Bottom of the lowest band, from local energies, in a monoclinic lattice with space group P2₁/c

A particle in the infinite continuum has H = −∇² + V, where

V = 2 C₁ − 2 C₂ + 2 C₃
C₁ = cos x
C₂ = sin x sin y
C₃ = cos(x − z) cos y

The coordinates are the phases bᵢ·r of the cell's reciprocal basis, so ∇² = ∂x² + 0.5∂x∂z + 0.75∂y² + 2∂z², with energies in units of ħ²b₁²/2m. Reciprocal vectors G = (h, j, l) have integer entries, and |G|² = h² + 0.5hl + 0.75j² + 2l². Bound the least energy E₀, which is measured from V's mean.

Bounds are rounded outwards (lower ones down, upper ones up). Percentages come from the printed numbers.

Term by term V ≥ −(2×1 + 2×1 + 2×1) = −6, and subdividing the cell proves V ≥ v = −4.01. To improve on E₀ ≥ −4.01, write H = (∇ + ∇S)†·(∇ + ∇S) + ε, with S real and periodic. Here ε = V + ∇²S − |∇S|² is the local energy of exp(−S). The first term is nonnegative and annihilates exp(−S), so min ε ≤ E₀ ≤ max ε (Barta).

Build S from C₁, C₂ and C₃. Each symmetrized wave C below has −∇²C = tC, so its coefficient in ∇Cᵢ·∇Cⱼ is that in CᵢCⱼ times (tᵢ + tⱼ − t)/2.

wave | t | size at most
C₁ | 1 | 1
C₂ | 1.75 | 1
C₃ | 3.25 | 1
C₄ = cos y cos z | 2.75 | 1
C₅ = cos 2y | 3 | 1
C₆ = cos 2x | 4 | 1
C₇ = sin 2x sin y | 4.75 | 1
C₈ = sin 2y sin z | 5 | 1
C₉ = cos(2x − z) cos y | 5.75 | 1
C₁₀ = cos 2x cos 2y | 7 | 1
C₁₁ = sin(2x − z) sin 2y | 8 | 1
C₁₂ = cos(2x − 2z) | 10 | 1
C₁₃ = cos(2x − 2z) cos 2y | 13 | 1

C₁² = 1/2 + (1/2) C₆, so |∇C₁|² = 1/2 − (1/2) C₆
C₁C₂ = (1/2) C₇, so ∇C₁·∇C₂ = −(1/2) C₇
C₁C₃ = (1/2) C₄ + (1/2) C₉, so ∇C₁·∇C₃ = (3/8) C₄ − (3/8) C₉
C₂² = 1/4 − (1/4) C₅ − (1/4) C₆ + (1/4) C₁₀, so |∇C₂|² = 7/16 − (1/16) C₅ + (1/16) C₆ − (7/16) C₁₀
C₂C₃ = (1/4) C₈ + (1/4) C₁₁, so ∇C₂·∇C₃ = −(3/8) C₁₁
C₃² = 1/4 + (1/4) C₅ + (1/4) C₁₂ + (1/4) C₁₃, so |∇C₃|² = 13/16 + (7/16) C₅ − (7/16) C₁₂ − (13/16) C₁₃

For S = s₁C₁ + s₂C₂ + s₃C₃, ε has mean −0.5 s₁² − 0.4375 s₂² − 0.8125 s₃², and its terms include C₁ times 2 − s₁, C₂ times −2 − 1.75 s₂ and C₃ times 2 − 3.25 s₃.

The coefficients 2, −8/7 and 8/13 would make ∇²S cancel V. Tuned for a term-by-term estimate, S = −0.77 C₂ + 0.53 C₃ gives
ε = −0.487625 + 2 C₁ − 0.6525 C₂ + 0.2775 C₃ − 0.0858375 C₅ − 0.03705625 C₆ + 0.25939375 C₁₀ − 0.306075 C₁₁ + 0.12289375 C₁₂ + 0.22823125 C₁₃.
The waves add up to at most 3.970 in size, so E₀ ≥ −4.46, which is no better than v.

Tuned for the true minimum, S = 0.61 C₁ − 0.5 C₂ + 0.42 C₃ gives
ε = −0.43875 + 1.39 C₁ − 1.125 C₂ + 0.635 C₃ − 0.19215 C₄ − 0.06155 C₅ + 0.170425 C₆ − 0.305 C₇ + 0.19215 C₉ + 0.109375 C₁₀ − 0.1575 C₁₁ + 0.077175 C₁₂ + 0.143325 C₁₃.
Subdivision proves −2.17 ≤ ε ≤ 2.1 everywhere.

Since min ε is concave in S, it can be maximized numerically, and then proved by subdivision. The listed waves join S in order of their terms' sizes in the last ε above. The shortfall is measured from the upper end of −1.6048 ≤ E₀ ≤ −1.6047, which Ritz's method and a Schur complement give in 505 fully symmetric functions (the ground state is positive, so it has that symmetry).

waves in S | rounded coefficients of C₁, C₂, C₃ | E₀ ≥ | relative shortfall | time
C₁, C₂ and C₃ | 0.61, −0.49, 0.42 | −2.17 | 35% | 0.1 s
+ C₄, C₇ | 0.75, −0.51, 0.40 | −1.97 | 23% | 0.2 s
+ C₆, C₉, C₁₁ | 0.95, −0.64, 0.42 | −1.90 | 18% | 0.6 s
+ C₅, C₈, C₁₀, C₁₂, C₁₃ | 0.98, −0.70, 0.49 | −1.73 | 7.8% | 0.6 s
+ 13 more from the previous row's ε | 1.1, −0.76, 0.52 | −1.667 | 3.9% | 0.98 s

The dual of the first row minimizes the energy over densities subject only to the uncertainty relation ⟨−∇²⟩ ≥ (1/4) ⟨C₁⟩²/⟨1/2 − (1/2) C₆⟩ and those for other mixtures of C₁, C₂ and C₃. These means are uncertified:

mean of | relaxed density | ground state
C₁ | −0.77 | −0.68
C₂ | 0.09 | 0.23
C₃ | −0.55 | −0.26
−∇² | 0.64 | 0.73

Second-order perturbation theory gives −2²×(1/2)/1 − 2²×(1/4)/1.75 − 2²×(1/4)/3.25 ≈ −2.879, which is provably too low, by about 79% of |E₀|.